Is there a gap in a qutrit chain with the moves 02 ↔ 11 and 12 ↔ 21?

Each site of an infinite chain has the states |0⟩, |1⟩, |2⟩, and H = Σhᵢ, where hᵢ acts on 2 consecutive sites as P₁ + P₂ + 2P₃, with orthogonal projectors on
P₁: |02⟩ − 2|11⟩
P₂: |12⟩ − 2|21⟩
P₃: the span of |01⟩, |10⟩, |20⟩
Bound Δ, the infimum of the positive spectrum over all finite defects and domain walls between zero-energy states.

All bounds are rounded outwards (lower ones down, upper ones up). The percentage width comes from the printed bounds, as does the percentage after “at least”, which is rounded down.

The moves conserve the count N(1) + 2N(2). Up to period 3, the repeating patterns on which no term acts are 0 and 2.

Upper bounds. H maps a finite defect in such patterns only to other shapes and positions of it, and any positive level among these is at least Δ (z is the Bloch phase per step, tried at ±1). A search of hundreds of defects for low levels gave these examples:
- …000 2 000… and …000 11 000… form a closed class, which stays in place. On it 5H = [[11,−2], [−2,24]]. Here the lowest level is (35 − √185)/10 ≤ 2.140.
- …222 000… cannot move. On it H = 2.
- …222 1 222… only hops, in steps of 1. On it 5H = 5 − 2z − 2z⁻¹. At z = 1 this is 1/5.
- …000 222… reaches more than 1000 shapes. Keeping 3, 10, 40, 200, 1000 of them, always adding the narrowest neighbour (widths up to 3, 4, 5, 7, 8), and minimizing ⟨H²⟩/⟨H⟩, which ignores zero modes, gives Δ ≤ 0.14370, 0.142914, 0.142898, 0.142897, 0.142897.

On 3 sites, h₁+h₂ splits the strings on which it acts into connected classes:
001 (and 3 more with this spectrum): 2
002 011: [[1,−2], [−2,14]]/5, characteristic polynomial 5x² − 15x + 2, eigenvalues (15 − √185)/10, (15 + √185)/10
010 (and 2 more with this spectrum): 4
012 021 102 111: [[11,−2,0,0], [−2,5,0,−2], [0,0,11,−2], [0,−2,−2,8]]/5, characteristic polynomial (5x² − 15x + 8)(5x² − 20x + 19), eigenvalues (15 − √65)/10, (10 − √5)/5, (15 + √65)/10, (10 + √5)/5
020 110 (and 1 more with this spectrum): [[11,−2], [−2,14]]/5, eigenvalues 2, 3
022 112 121 202 211: [[1,−2,0,0,0], [−2,5,−2,0,0], [0,−2,5,0,−2], [0,0,0,11,−2], [0,0,−2,−2,8]]/5, characteristic polynomial 625x⁵ − 3750x⁴ + 7900x³ − 6850x² + 2019x − 8, eigenvalues 0.00402, 0.613, 1.27, 1.68, …
122 212 221: [[1,−2,0], [−2,5,−2], [0,−2,4]]/5, eigenvalues 0, 3/5, 7/5

A short certificate, checked exactly, is M = 0.185{h₁,h₂} + 0.815{h₂,h₃} + {h₁,h₃} + ΣᵢΣ_P aᵢ(P) g(P) Pᵢ ≥ 0, where h = Σg(P) P:
projector | g | a₁, a₂, a₃ | g − Σa
P₁ | 1 | 0.049, 0.278, 0.613 | 0.06
P₂ | 1 | 0.153, 0.35, 0.437 | 0.06
P₃ | 2 | 0.2, 1.735, 0.005 | 0.06
The anticommutators have total weight 1 at each distance up to 2, as in H², and farther terms commute and have products ≥ 0. So the translates of M add up to at most H² − 0.06H, and Δ ≥ 0.06.

Lower bounds. Let εₘ be the least nonzero level of m consecutive terms with open ends. Terms more than 1 apart commute, so their products are ≥ 0, and ‖h‖ ≤ 2. Squaring the block and adding its translates, as Knabe did, then gives Δ ≥ (mεₘ − 2)/(m − 1), which no length below makes positive. More flexibly, a semidefinite program makes Σᵢⱼhᵢhⱼ/(m − |i − j|) − γΣhᵢ/m + Y⊗1 − 1⊗Y ≥ 0 on the block, where Y acts on the excited states of m − 1 terms, within each class of strings that they connect. Over all translates Y cancels and only distant products are missing, so H² ≥ γH and Δ ≥ γ.
m | largest matrix | εₘ ≥ | in the class of | unknowns in Y | γ | seconds
2 | 5 | 0.00401 | 022 | 5 | fails (≈ −0.72) | 0.02
3 | 12 | 0.00426 | 0222 | 44 | 0.1397 | 0.1
4 | 30 | 0.00428 | 02222 | 252 | 0.142830 | 0.4
5 | 76 | 0.00428 | 022222 | 1552 | 0.142894 | 2
6 | 196 | 0.00428 | 0222222 | – | not run | 0.3

What mattered at m = 5. Each version of that inequality is limited by a worst block state (uncertified), whose products at distance 0, 1, … add up to about the best γ, in units of its energy. With Y = 0 it has 43, 54, 3, <1, ≈0% of its energy on successive terms, whereas Y forces equal shares.
version | % of its energy in the leading parts of h | products by distance | γ
Y = 0 | P₂: 49, P₁: 46, P₃: 5 | 1.055, −1.344, 0.045, 0.002, 0.0001 | none
no products beyond distance 1 | P₁: 66, P₃: 30, P₂: 4 | 1.3031, −1.2569 | 0.0462
full | P₁: 70, P₃: 28, P₂: 2 | 1.285, −1.202, 0.059, 0.001, ≈0 | 0.142894

So 0.142894 ≤ Δ ≤ 0.142897, a width of 0.0021% of the upper bound. The level ε₆ ≤ 0.00429, with 43, 54, 3, <1, ≈0, ≈0% of its energy on successive terms, lies at least 96% below Δ: the ends put it inside the bulk gap.